Two-sided bounds on the three lowest P° levels of charges −3, −1, +4 with masses 1, 6, ∞

Particles 1, 2 and 3 have charges −3, −1, +4 and masses 1, 6, ∞, and move in continuous space. With ħ = 1,
H = p₁²/2 + p₂²/12 − 12/r₁ − 4/r₂ + 3/r₁₂,
where r₁ and r₂ are measured from particle 3.
The P° sector has L = 1 and odd parity. Its continuum starts at E∞ = −72, the 1s energy of the pair (1, 3). Enclose its lowest levels E₁ ≤ E₂ ≤ E₃, relative to the binding energies Bₖ = E∞ − Eₖ.

Bounds and the final ranges are rounded outwards (lower ends down, upper ends up). Gaps, shortfalls and percentages in the text come from the printed numbers, unless stated otherwise.

Dropping the repulsion. Removing the positive term 3/r₁₂ lowers every level and leaves the hydrogenic energies −72/n₁² − 48/n₂², of which those with both particles above 1s lie in the continuum. So E₁ ≥ −84.0000 (1s2p), E₂ ≥ −77.3334 (1s3p), E₃ ≥ −75.0000 (1s4p) and E₄ ≥ −73.9200 (1s5p). Particle 1's orbital is named first. The radial functions begin 1s ∝ exp(−12r₁), 2p ∝ r₂ exp(−12r₂), 3p ∝ r₂(1 − 4r₂) exp(−8r₂), 4p ∝ r₂(1 − 6r₂ + 7.2r₂²) exp(−6r₂) and 5p ∝ r₂(1 − 7.2r₂ + 13.8r₂² − 7.37r₂³) exp(−4.8r₂).

Bazley's projection. Part of the repulsion can be put back: summed over the lowest j of these states, Cauchy–Schwarz gives 1/r₁₂ ≥ Σ |m⟩(D⁻¹)ₘₙ⟨n| with Dₘₙ = ⟨m|r₁₂|n⟩. For 1s2p, 1s3p, 1s4p and 1s5p,
D ≈ [0.246, −0.0655, −0.0264, −0.0156; −0.0655, 0.538, −0.152, −0.0612; −0.0264, −0.152, 0.968, −0.263; −0.0156, −0.0612, −0.263, 1.53],
3D⁻¹ ≈ [12.8, 1.79, 0.719, 0.326; 1.79, 6.17, 1.14, 0.462; 0.719, 1.14, 3.47, 0.650; 0.326, 0.462, 0.650, 2.09],
whose diagonal keeps 81%, 84%, 82% and 76% of their mean repulsions 15.8, 7.38, 4.24 and 2.75. Adding such a matrix, unrounded, to the j energies and diagonalizing gives the bounds below, for some of the j tried. States left out keep their energies, and are named in brackets where they set a bound.
j | up to | E₁ ≥ | E₂ ≥ | E₃ ≥ | E₄ ≥
1 | 1s2p | −77.3334 (1s3p) | −75.0000 (1s4p) | −73.9200 (1s5p) | −73.3334 (1s6p)
2 | 1s3p | −75.0000 (1s4p) | −73.9200 (1s5p) | −73.3334 (1s6p) | −73.0233
3 | 1s4p | −73.9200 (1s5p) | −73.3334 (1s6p) | −73.0720 | −72.9796 (1s7p)
4 | 1s5p | −73.3334 (1s6p) | −73.0724 | −72.9796 (1s7p) | −72.7500 (1s8p)
5 | 1s6p | −73.0724 | −72.9796 (1s7p) | −72.7500 (1s8p) | −72.5926 (1s9p)
6 | 1s7p | −73.0724 | −72.7500 (1s8p) | −72.5926 (1s9p) | −72.4800 (1s10p)
13 | 1s14p | −73.0724 | −72.4134 | −72.2192 | −72.2134 (1s15p)
14 | 1s15p | −73.0724 | −72.4134 | −72.2192 | −72.1875 (1s16p)
15 | 1s16p | −73.0724 | −72.4134 | −72.2192 | −72.1661 (1s17p)
16 | 1s17p | −73.0724 | −72.4134 | −72.2192 | −72.1482 (1s18p)
17 | 1s18p | −73.0724 | −72.4134 | −72.2192 | −72.1357
21 | 1s22p | −73.0724 | −72.4134 | −72.2192 | −72.1357

Temple and Lehmann. Take the bound on E₄ as ρ = −72.1357. No level lies between E₃ and ρ, so (H − E₃)(H + 72.1357) ≥ 0. Any ψ with ⟨H⟩ < −72.1357 and variance σ² then gives E₃ ≥ ⟨H⟩ − σ²/(−72.1357 − ⟨H⟩). Temple's bound uses the third Rayleigh–Ritz function, and Lehmann's the function that maximizes the right-hand side, among
ψ = [w₂P(Ω) + w₁P(Ω − 2)] exp(−12r₁ − 1.4r₂) + [w₂P(Ω − 1) + w₁P(Ω − 2)] exp(−14r₁ − 14r₂),
where wⱼ = xⱼ + iyⱼ, and each P(n) is any polynomial of degree n in r₁, r₂, r₁₂ (absent for n < 0). For φ = w₂ exp(−12r₁ − 1.4r₂), with θᵢ the angle at particle i,
Hφ/φ ≈ −72.163 − 3.53/r₂ + 3/r₁₂,
[H, r₁₂]φ/φ ≈ −4/(3r₁₂) + 12 cos θ₁ + (7/30) cos θ₂ + (1/6)w₁/(w₂r₁₂),
so a factor 1 + (18/7)r₁₂ cancels φ's pole at r₁₂ = 0. The table gives the Ritz upper bound, that function's variance, the two lower bounds, and the gap from Lehmann to Ritz.
Ω | terms | Ritz | σ² | Temple | Lehmann | gap/B₃ | seconds
1 | 5 | −63.07 | 1100 | – | – | – | 0.01
2 | 16 | −72.1897 | 0.173 | −75.4 | −72.286 | 0.49 | 0.03
3 | 38 | −72.1944 | 0.0784 | −73.6 | −72.230 | 0.18 | 0.07
4 | 75 | −72.1950 | 0.0160 | −72.47 | −72.216 | 0.11 | 0.2
5 | 131 | −72.1950 | 0.00272 | −72.241 | −72.206 | 0.056 | 0.7
6 | 210 | −72.1951 | 3.64e-4 | −72.2013 | −72.1974 | 0.012 | 2
Up to Ω = 1 the Ritz value exceeds −72.1357, so no lower bound is given. Interval arithmetic certifies −72.1974 ≤ E₃ ≤ −72.1951, and the upper bound gives the scale B₃ ≈ 0.1951.

A certificate of 10 terms:
ψ = (1 − 4.8r₂ − 0.036r₁₂ + 5.3r₂² + 0.048r₂r₁₂ − 1.4r₂³ − 0.013r₂²r₁₂) w₂ exp(−12r₁ − 1.4r₂) + (−0.43 − 14r₂ − 34r₁r₂) w₂ exp(−14r₁ − 14r₂)
has ⟨H⟩ ≈ −72.1739 and σ² ≈ 0.00227. Subtracting 0.00227/0.0382 gives E₃ ≥ −72.234, which is 0.20 B₃ short of the upper bound. Refitting without each term in turn, with unrounded coefficients, multiplies the shortfall by 1.2, 1.4, 1.0, 1.8, 1.1, 2.6, 1.1, 1.0, 1.0, 1.1. With so few terms the bound is still weaker than Bazley's −72.2192.

Where the slack in E₃ is. By quadrature, each range of the larger distance holds these shares of the Ritz function's probability and variance:
max(r₁, r₂) | probability at Ω = 4 | σ² at Ω = 2 | σ² at Ω = 4
below 0.04 | < 0.1% | 1.6% | 4.8%
0.04 to 0.4 | 1.7% | 87.7% | 74.3%
0.4 to 4 | 56.2% | 10.5% | 18.4%
4 to 9 | 42.1% | 0.2% | 2.4%
above 9 | < 0.1% | < 0.1% | 0.1%

Level 2. The lower bound on E₃, rounded down, now serves as ρ = −72.198, with
ψ = [w₂P(Ω) + w₁P(Ω − 2)] exp(−12r₁ − 1.8r₂) + [w₂P(Ω − 1) + w₁P(Ω − 2)] exp(−14r₁ − 14r₂). Its first term has Hφ/φ ≈ −72.27 − 3.4/r₂ + 3/r₁₂.
Ω | terms | Ritz | σ² | Temple | Lehmann | gap/B₂ | seconds
1 | 5 | −72.332 | 0.651 | −77.2 | −72.61 | 0.79 | 0.01
2 | 16 | −72.347 | 0.547 | −76.1 | −72.409 | 0.18 | 0.04
3 | 38 | −72.3504 | 0.147 | −73.32 | −72.3602 | 0.028 | 0.08
4 | 75 | −72.3510 | 0.0254 | −72.52 | −72.3578 | 0.019 | 0.2
5 | 131 | −72.3510 | 0.00381 | −72.376 | −72.3555 | 0.013 | 0.7
6 | 210 | −72.35108 | 4.79e-4 | −72.3543 | −72.3523 | 0.0035 | 3
At Ω = 2, by the unrounded values, Lehmann gives up about 0.056 in ⟨H⟩ to cut σ² from 0.547 to 0.0109. So −72.3523 ≤ E₂ ≤ −72.35108, and the upper bound gives the scale B₂ ≈ 0.3511.

A certificate of 9 terms:
ψ = (r₁₂ + 54r₂² − 6.9r₁r₂ + 6.9r₁r₁₂ − 0.33r₁₂² − 40r₂³ + 2.5r₁r₂² − 0.023r₂r₁₂² − 2.5r₁r₁₂²) w₂ exp(−12r₁ − 1.8r₂)
has ⟨H⟩ ≈ −72.2523 and σ² ≈ 0.00592. Subtracting 0.00592/0.0543 gives E₂ ≥ −72.362, which is 0.031 B₂ short of the upper bound. Refitted without each term in turn, the shortfall grows by factors of 1.1, 7.0, 1.5, 1.5, 1.0, 15, 1.6, 1.0, 1.6.

What mattered for E₂. With the space at Ω = 4 restricted in one way at a time, the unrounded bounds lie this far from the unrounded Ritz value at Ω = 6, in units of B₂:
restriction | terms | Ritz above | Lehmann below
full space | 75 | 2.2e-4 | 0.019
without exp(−14r₁ − 14r₂) | 45 | 0.019 | 0.020
no r₁₂ in P | 37 | 0.015 | 0.061
even powers of r₁₂ in P | 49 | 0.0037 | 0.025
P linear in r₁₂ | 59 | 5.6e-4 | 0.020
P quadratic in r₁₂ | 70 | 2.3e-4 | 0.019
only the factor w₂ | 55 | 7.4e-4 | 0.019
exact cusps for each factor and exponential | 46 | 0.038 | 0.024

Level 1. The lower bound on E₂, rounded down, now serves as ρ = −72.353, with
ψ = [w₂P(Ω) + w₁P(Ω − 2)] exp(−12r₁ − 6.1r₂) + [w₂P(Ω − 1) + w₁P(Ω − 2)] exp(−14r₁ − 14r₂). Its first term has Hφ/φ ≈ −75.101 − 1.97/r₂ + 3/r₁₂.
Ω | terms | Ritz | σ² | Temple | Lehmann | gap/B₁ | seconds
0 | 1 | −72.22 | 22.7 | – | – | – | 0.01
1 | 5 | −72.69 | 7.42 | −95 | −80.9 | 10 | 0.01
2 | 16 | −72.79 | 1.36 | −76.0 | −73.49 | 0.87 | 0.04
3 | 38 | −72.80 | 0.214 | −73.28 | −72.92 | 0.15 | 0.1
4 | 75 | −72.806 | 0.0333 | −72.880 | −72.823 | 0.021 | 0.3
5 | 131 | −72.8062 | 0.00424 | −72.8156 | −72.8088 | 0.0032 | 0.9
6 | 210 | −72.80626 | 6.27e-4 | −72.8077 | −72.80672 | 5.7e-4 | 3
Up to Ω = 0 the Ritz value exceeds −72.353, so no lower bound is given. At Ω = 2, by the unrounded values, Lehmann gives up about 0.044 in ⟨H⟩ to cut σ² from 1.36 to 0.291. So −72.80672 ≤ E₁ ≤ −72.80626, and the upper bound gives the scale B₁ ≈ 0.8063.

A certificate of 8 terms:
ψ = (r₂ + 0.094r₁₂ − 2.8r₂² + 8.9r₂³ − 1.1r₁r₂² + r₁r₂r₁₂) w₂ exp(−12r₁ − 6.1r₂) + (0.061 + 0.1r₁) w₂ exp(−14r₁ − 14r₂)
has ⟨H⟩ ≈ −72.670 and σ² ≈ 0.324. Subtracting 0.324/0.317 gives E₁ ≥ −73.70, which is 1.1 B₁ short of the upper bound. Refitted without each term in turn, the shortfall grows by factors of 1.4, 1.5, 1.1, 2.3, 1.4, 1.4, 1.0, 1.0. With so few terms the bound is still weaker than Bazley's −73.0724.

Lehmann's bound on E₁ at Ω = 4, with other proved values of ρ, each rounded down, and its shortfall from the upper bound −72.80626:
level that ρ bounds, and how | ρ | E₁ ≥ | shortfall/B₁
E₂, Bazley, j = 6 | −72.75 | −72.942 | 0.17
E₂, Bazley, j = 21 | −72.414 | −72.825 | 0.023
E₂, as above | −72.353 | −72.823 | 0.021

Bazley's slack. At j = 21, with an eigenvector of about 0.737 1s3p − 0.619 1s2p − 0.27 1s4p + 0.029 1s5p + …, the bound E₁ ≥ −73.0724 falls short of the best upper bound by 0.33 B₁. By the unrounded bounds, adding the single state 2s2p recovers 7.2% of the shortfall, 2p2s 7.0%, 2s3p 0.031%, 2p3s 1.7%, 2p3d 16% and 3s2p 0.61%. These gains needn't add, and these states together recover 30%.

What follows. Far out, particle 2 feels −1/r and has reduced mass 6, so B = 3/ν² defines an effective quantum number ν. The last 3 columns show how far each lower bound falls short of the best upper one, divided by that level's scale.
k | Bₖ | ν | no repulsion | Bazley | Lehmann
1 | 0.80626 to 0.80672 | 1.928 to 1.929 | 14 | 0.33 | 5.7e-4
2 | 0.35108 to 0.35230 | 2.918 to 2.924 | 14 | 0.18 | 0.0035
3 | 0.1951 to 0.1974 | 3.89 to 3.93 | 14 | 0.12 | 0.012